Heisenberg trigonal bipyramid of five spins with a staggered mode

With Pauli matrices X, Y, Z, and no cut-off on the quanta, whose energy is the unit,
H = h + a†a + gV(a + a†), g = 0.2,
h = 0.5(X₁X₂ + Y₁Y₂ + Z₁Z₂ + X₁X₃ + Y₁Y₃ + Z₁Z₃ + X₁X₄ + Y₁Y₄ + Z₁Z₄ + X₁X₅ + Y₁Y₅ + Z₁Z₅ + X₂X₃ + Y₂Y₃ + Z₂Z₃ + X₂X₄ + Y₂Y₄ + Z₂Z₄ + X₂X₅ + Y₂Y₅ + Z₂Z₅ + X₃X₄ + Y₃Y₄ + Z₃Z₄ + X₃X₅ + Y₃Y₅ + Z₃Z₅),
V = Z₁ − Z₂ − Z₃ − Z₄ − Z₅.
Enclose the lowest energy E.

Bounds, which may include a small safety margin, are rounded outwards (lower ones down, upper ones up). Gaps come from the printed numbers.

h has the lowest level −3.500. With |A|² = A†A, dropping |a + gV|² leaves h − 0.04V² ≥ −3.761, where
V² = 5 − 2(Z₁Z₂ + Z₁Z₃ + Z₁Z₄ + Z₁Z₅ − Z₂Z₃ − Z₂Z₄ − Z₂Z₅ − Z₃Z₄ − Z₃Z₅ − Z₄Z₅).
The bound ignores the commutators
C = [h, V] = 2i(X₁Y₂ − Y₁X₂ + X₁Y₃ − Y₁X₃ + X₁Y₄ − Y₁X₄ + X₁Y₅ − Y₁X₅),
D = [V, C] = −8(X₁X₂ + Y₁Y₂ + X₁X₃ + Y₁Y₃ + X₁X₄ + Y₁Y₄ + X₁X₅ + Y₁Y₅),
C†C = 32 − 8(Z₁Z₂ + Z₁Z₃ + Z₁Z₄ + Z₁Z₅ − X₂X₃ − Y₂Y₃ − X₂X₄ − Y₂Y₄ − X₂X₅ − Y₂Y₅ − X₃X₄ − Y₃Y₄ − X₃X₅ − Y₃Y₅ − X₄X₅ − Y₄Y₅).

Eigenstates have ⟨[H, Va]⟩ = ⟨(C − V)a − gV²⟩ = 0. Adding cg times this and its adjoint turns the square into |a + g(1 − c)V − gcC|², and leaves h − g²[(1 + c²)V² − c(1 − c)D + c²C†C]. Its lowest level, a lower bound on E for any c, is at least −3.726 at c = 0.05, −3.703 at 0.1, −3.692 at 0.15, −3.693 at 0.2 and −3.706 at 0.25 (near the best of eleven values tried, 10 ms in all). For c = 0.15 the operator is
h − 0.0409V² + 0.0051D − 0.0009C†C = −0.2333 + 0.4592(X₁X₂ + Y₁Y₂ + X₁X₃ + Y₁Y₃ + X₁X₄ + Y₁Y₄ + X₁X₅ + Y₁Y₅) + 0.589(Z₁Z₂ + Z₁Z₃ + Z₁Z₄ + Z₁Z₅) + 0.4928(X₂X₃ + Y₂Y₃ + X₂X₄ + Y₂Y₄ + X₂X₅ + Y₂Y₅ + X₃X₄ + Y₃Y₄ + X₃X₅ + Y₃Y₅) + 0.4182(Z₂Z₃ + Z₂Z₄ + Z₂Z₅ + Z₃Z₄ + Z₃Z₅) − 0.0072(X₄X₅ + Y₄Y₅) − 0.0818Z₄Z₅.

The adiabatic bound works with the coordinate q = (a + a†)/2 instead. The zero-point energy of an oscillator of frequency κ gives a†a ≥ (1 − κ²)q² − (1 − κ)/2, and what is left can be minimized at each q. The lowest level of h + 0.4qV is concave in q, so it lies above its chords, and its slope is at most 2 in size. At q = 0, ±0.2, …, ±1.2 it is at least −3.501, −3.641, −3.795, −3.961, −4.137, −4.321, −4.513. With κ = 0.6 the worst piece is −3.433 − 0.88q + 0.64q² − 0.2, at q ≈ 0.688, so E ≥ −3.936. A finer and wider grid gives −3.934 at κ = 0.6, and a coherent state at q = 0.4 gives E ≤ −3.634.

Ritz gives −3.636 with 1 quantum, −3.6608 with 2 and −3.664267 with 4. From below, E ≥ x if every 32×32 pivot Fₙ = h + n − x − (n + 1)g²VFₙ₊₁⁻¹V is positive, where a completed square shows Fₙ ≥ n/2 for large n. With that and Ritz at 16 quanta, E is in [−3.6642900, −3.6642899] (50 ms). Relative to the shift from h's level (≈ 0.164) the gaps are 59% (square), 17% (commutator) and 164% (adiabatic).

uncertified means | h | V² | D | C†C
lowest level at c = 0 | −3.49 | 6.69 | 20.50 | 32.00
at c = 0.15 | −3.49 | 6.82 | 20.15 | 32.00
Ritz state, with ⟨a†a⟩ ≈ 0.16 | −3.46 | 6.89 | 19.56 | 32.00

As g varies, with the lower bounds on the left:
g | square | commutator (c) | adiabatic (κ) | E | coherent state
0.05 | −3.516 | −3.512 (0.2) | −3.589 (0.92) | [−3.510, −3.509] | −3.507
0.1 | −3.564 | −3.546 (0.2) | −3.689 (0.8) | [−3.538, −3.537] | −3.529
0.15 | −3.645 | −3.605 (0.15) | −3.802 (0.7) | [−3.588, −3.587] | −3.569
0.2 | −3.761 | −3.692 (0.15) | −3.934 (0.6) | [−3.665, −3.664] | −3.634
0.3 | −4.106 | −3.970 (0.15) | −4.278 (0.35) | [−3.923, −3.922] | −3.877
0.4 | −4.617 | −4.430 (0.15) | −4.786 (0.2) | [−4.374, −4.373] | −4.336